Bounds on ground-state correlations in the spinless t–V model on the chain of edge-sharing hexagons at n = 1/4

Spinless fermions move on an infinite one-dimensional lattice with sites A, B, C and D in each cell. Each cell's bonds, with the far end's cell offset in brackets, are of two types:
  α (legs): A–B, C–D, B–A(1), D–C(1)
  β (rungs): A–C
Coordination numbers are 3 for A and C, and 2 for B and D.

  H = Σ_bonds [−t T_ij + V n_i n_j],

with T_ij = c†_i c_j + h.c. and n_i = c†_i c_i. Here t = 1 and V = −1. There are n = 1/4 fermions per site, or 1 per cell, and e is the ground-state energy per site. What can be proved about ⟨n(A0) n(C0)⟩ and ⟨T(A0,B0)⟩ and about other local means, in any ground state averaged over the translations and point symmetries of H? Sites are named by position, so B1 is site B of cell 1.

Bounds and proved ranges are rounded outwards (lower ends down, upper ends up), and a tiny safety margin can shift even round values. Percentages and ratios come from the printed numbers.

The state's expectation values (moments) have the given density, and obey four more kinds of constraint. Minimizing and maximizing a mean over all symmetric moments that do so is a semidefinite program, whose dual certifies the range.

Positivity: ⟨O†O⟩ ≥ 0 for every O on one bond, and for all linear combinations of the following. Operators are taken from windows: those of radius 0 to 5, counted in bonds, around the sites A0 B0 hold 2, 5, 10, 14, 18 and 22 sites. The largest supplies c_i. That of radius 4 supplies n_i; c†_i c_j; c_i c_j; ñ_i c_j. Here a pair i, j is a bond; ñ_i = n_i − ½. Adjoints are included. Positivity is also imposed for all O on the sites A0 B0 C0 D0 A1 C1. These involve 494 moments and give e ≥ −0.5531.

Energy: a ground state lies below every trial state. Uncorrelated sites, filled at random, have energy −5/64. A Hartree–Fock state with about equal densities on equivalent sites gives e ≤ −0.5306. Matrix-product states of bond dimension 16, 40 and 100 give e ≤ −0.5369, −0.5380 and −0.5382. So the moments' energy is held below −0.5382.

Stationarity: ⟨[H, O]⟩ = 0 for every number-conserving O. A search among O of low degree gave ten independent equations with no new moments, raising the bound to −0.5525. An example follows.
O = c†_i c_j − h.c., with i = B1, j = A1, gives after merging equivalent terms
  −2⟨n(A1)⟩ + 2⟨n(B1)⟩ + ⟨T(B1,C1)⟩ − ⟨T(A1,A2)⟩ + ⟨T(B0,B1)⟩ + ⟨n(C1) T(A1,B1)⟩ − ⟨n(A1) T(B1,A2)⟩ + ⟨n(B0) T(A1,B1)⟩ = 0.
From the best trial state's unrounded means these terms are about −0.60516, 0.39484, 0.15351, −0.20994, 0.21865, 0.10013, −0.09380 and 0.04183, with sum 0.00006. Without stationarity, the moments found at the lowest and highest ⟨n(A0) n(C0)⟩ make it 0.14 and −0.22.

Stability: the state is a ground state of H − μN for some chemical potential μ, so ⟨O†[H − μN, O]⟩ ≥ 0. This is imposed for linear combinations of one-site operators from the window of radius 4. Since μ is unknown, they have to conserve N. For Hermitian O it is the sum rule ⟨[O, [H, O]]⟩ ≥ 0:
  O = n(A0) gives 2⟨T(A0,B0)⟩ + ⟨T(A0,C0)⟩ ≥ 0.

The table has the proved ranges as constraints are added, and then as some are weakened again.
constraints | ⟨n(A0) n(C0)⟩ | ⟨T(A0,B0)⟩ | seconds
single bonds and energy | 0.000 to 0.362 | 0.287 to 0.501 | <0.1
positivity and energy | 0.023 to 0.158 | 0.331 to 0.431 | 2
+ stationarity | 0.032 to 0.134 | 0.341 to 0.420 | 2
+ stability | 0.032 to 0.134 | 0.341 to 0.420 | 2
all four, with the mean-field ceiling −0.5306 | 0.016 to 0.146 | 0.326 to 0.426 | 2
no energy ceiling | 0.000 to 0.357 | −0.001 to 0.435 | 2
no energy ceiling and no stability | 0.000 to 0.358 | −0.444 to 0.435 | 2
For ⟨n(A0) n(C0)⟩, stationarity narrows the range by 24%. With no ceiling it is 3.5 times as wide. For ⟨T(A0,B0)⟩, stationarity narrows the range by 21%. With no ceiling it is 5.5 times as wide, and there stability cuts 50% of the range.

With all constraints, the proved ranges are these, beside uncertified values.
mean | bonds apart | proved range | best trial state | mean field
⟨n(B0)⟩ | 0 | 0.175 to 0.217 | 0.197 | 0.199
⟨n(A0)⟩ | 0 | 0.283 to 0.325 | 0.303 | 0.301
⟨T(A0,B0)⟩ | 1 | 0.341 to 0.420 | 0.388 | 0.396
⟨T(A0,C0)⟩ | 1 | 0.262 to 0.553 | 0.405 | 0.406
⟨T(B0,B1)⟩ | 2 | 0.083 to 0.294 | 0.219 | 0.227
⟨T(A0,A1)⟩ | 2 | 0.062 to 0.316 | 0.210 | 0.222
⟨T(A0,D0)⟩ | 2 | 0.055 to 0.248 | 0.154 | 0.159
⟨n(A0) n(C0)⟩ | 1 | 0.032 to 0.134 | 0.069 | 0.049
⟨n(A0) n(B0)⟩ | 1 | 0.020 to 0.066 | 0.032 | 0.021
⟨n(B0) n(B1)⟩ | 2 | 0.000 to 0.087 | 0.028 | 0.027
⟨n(A0) n(A1)⟩ | 2 | 0.041 to 0.139 | 0.081 | 0.078
⟨n(A0) n(D0)⟩ | 2 | 0.028 to 0.097 | 0.053 | 0.054

The ranges prove, for instance, ⟨n(A0)⟩ > ⟨n(B0)⟩. They exclude none of the mean-field values. The energy itself is known to 3.1% of the 0.4601 gained over the uncorrelated sites: −0.5525 ≤ e ≤ −0.5382.